Weighted clusters for a compass-type model on a partly bond-decorated CdSO₄ net, K = (1, 0.6)

Spins 1/2 with Pauli matrices σ = (X, Y, Z) sit on the infinite CdSO₄ net with an extra site on each bond of one kind. Its 3D cell has four sites (A1, A2, B1, B2), and A1(1,0,0) is A1 shifted by (1,0,0) cells. Each cell's six bonds form two symmetry classes:
class 1, K₁ = 1: x-bonds A1–A1(1,0,0), A2–A2(0,1,0) (original bonds, making chains)
class 2, K₂ = 0.6: y-bonds A1–B2, A2–B1; z-bonds A1–B1, A2–B2(0,0,1) (making chains)
H = Σ K σᵞᵢσᵞⱼ counts each bond once. Here γ is the bond's own axis. Bound the ground-state energy per site, e.

Bounds are rounded outwards (lower ones down, upper ones up), and a tiny safety margin can shift even round values. Gaps and percentages come from the printed numbers.

Let k₁, k₂ be the means of ⟨σᵞσᵞ⟩ over each class. Then e = 0.5 k₁ + 0.6 k₂. A symmetry that permutes the bonds' axes permutes X, Y and Z with them, by a rotation that includes time reversal if the permutation is odd. A site's half of its bonds splits by axis into anticommuting sums, with norms (1, 0.3, 0.3) at A1 and (0.3, 0.3) at B1. Their squares add, so e ≥ −(1/2)√(1² + 0.3² + 0.3²) − (1/2)√(0.3² + 0.3²) ≥ −0.7553.

Any state bounds e from above. These repeat a unit along the given cell vectors, perhaps with commuting or disjoint gates on top, so that interval arithmetic can evaluate them on the infinite lattice.
optimized unit | repeated by | e ≤
eight unentangled spins | (1,1,0) (1,−1,0) (0,0,1) | −0.545 + 10⁻⁶
eight spins with 12 commuting gates exp(−iθSᶻSᶻ), one a bond, in local axes | (1,1,0) (1,−1,0) (0,0,1) | −0.5880
one 16-site cluster | (1,1,0) (1,−1,1) (1,−1,−1) | −0.5888
one 16-site cluster joined by four 4-site gates | (2,−2,0) (1,1,0) (0,0,1) | −0.5914

For Anderson's cluster bound, spread one cell's total couplings, 2 for k₁ and 2.4 for k₂, over the matching terms in a cluster, to make an operator W. Averaged over its symmetry copies, ⟨W⟩ = 4e in the ground state, so e ≥ λ/4 for its lowest eigenvalue λ. The weights can be tuned, and other terms added with weights that cancel over equivalent places, since neither changes that average. These are five of 38 clusters tried with tuned weights, each the best trade-off of bound and simplicity in its size range, except IV, picked as a weaker contrast:
I, A1 with its four neighbours: A1, B1, B2, A1(1,0,0), A1(−1,0,0)
II, a class-1 bond with its six neighbours: A1, A1(1,0,0), A1(−1,0,0), A1(2,0,0), B1, B2, B1(1,0,0), B2(1,0,0)
III, A1 with its four neighbours and six further sites: A1, B1, B2, A1(1,0,0), A1(−1,0,0), A1(2,0,0), A1(−2,0,0), B1(1,0,0), B1(−1,0,0), B2(1,0,0), B2(−1,0,0)
IV, B1 with its two neighbours and eight further sites: B1, A1, A2, A1(1,0,0), A1(−1,0,0), A2(0,1,0), A2(0,−1,0), B1(1,0,0), B1(−1,0,0), B1(0,1,0), B1(0,−1,0)
V, A1 with its four neighbours and eight further sites: A1, B1, B2, A1(1,0,0), A1(−1,0,0), A2, A2(0,0,−1), A1(2,0,0), A1(−2,0,0), B1(1,0,0), B1(−1,0,0), B2(1,0,0), B2(−1,0,0)

The table has certified lower bounds on e, with the number of free weights in brackets. The gap is from a row's best bound to the best trial state's energy, relative to that energy's magnitude, 0.5914.
cluster | sites | bonds by class | equal weights | tuned weights | added pair terms | added four-site terms | gap | seconds
I | 5 | 2+2 | −0.6558 | none free | none free | none free | 11% | <0.1
II | 8 | 3+4 | −0.6314 | −0.6193 (1) | −0.6193 (5) | −0.6193 (24) | 4.7% | 0.3
III | 11 | 4+6 | −0.6214 | −0.6075 (2) | −0.6075 (19) | not run | 2.7% | 0.8
IV | 11 | 4+6 | −0.7262 | −0.7018 (1) | −0.7018 (8) | not run | 19% | 0.6
V | 13 | 4+8 | −0.7119 | −0.6075 (3) | −0.6075 (23) | not run | 2.7% | 27
On III, tuned weights close 46% of the gap from −0.6214 and added pair terms none. The 8 sites of II beat the 11 of IV by 0.0825.

Number the sites of III from 1 to 11. Each row's terms share its weight evenly.
for | terms | equal weight | mean in a ground state of that W | tuned weight
k₁ | 1–4, 1–5 | 1 | −0.699 | 1.8
k₁ | 4–6, 5–7 | 1 | −0.822 | 0.2
k₂ | 1–2, 1–3 | 0.8 | −0.421 | 1.2
k₂ | 4–8, 4–10, 5–9, 5–11 | 1.6 | −0.392 | 1.2
Equal weights let k₁ be −0.822 on 4–6 but −0.699 on the equivalent 1–4. Tuning gives these two terms the weights 0.10 and 0.90, and both means become −0.746 in a mixture of the tuned W's lowest states. With these rounded weights, interval Cholesky factorization proves W ≥ −2.4308, so e ≥ −0.6077. The table's −0.6075 comes from a separate certificate, with the weights tuned to seven decimals.

The best lower bound is the table's entry for III with tuned weights, whose certificate isn't printed. So −0.6075 ≤ e ≤ −0.5914, which is 0.0464 to 0.0625 below the unentangled state's −0.545. Diagonalizing 16 sites with periods (2,−2,0) (1,1,0) (0,0,1) gives an uncertified −0.6075.
uncertified mean | optimum of cluster III | best trial state | difference × coefficient in e
k₁ | −0.7455 | −0.8140 | −0.0343
k₂ | −0.3912 | −0.3074 | 0.0503
The last column adds up to 0.0160, which differs from cluster III's gap of 0.0161 owing to rounding.

Retuning cluster III, without added terms, at other values of K₂ gives these bounds, beside its uncertified means:
K₂ | e ≥ | k₁ | k₂
0 | −0.5001 | −1.00 | 0.00
0.2 | −0.5103 | −0.98 | −0.11
0.4 | −0.5443 | −0.90 | −0.24
0.8 | −0.6986 | −0.58 | −0.51
1 | −0.8091 | −0.45 | −0.59
1.4 | −1.0587 | −0.29 | −0.65
Used as a trial state at another K₂, the original ground state has energy e + (k₂)(K₂ − 0.6), which can't be below that row's bound. Since e ≤ −0.5914, K₂ = 0.8 gives k₂ ≥ (−0.6986 + 0.5914)/0.2 ≥ −0.536 and K₂ = 0.4 gives k₂ ≤ (−0.5443 + 0.5914)/(−0.2) ≤ −0.235.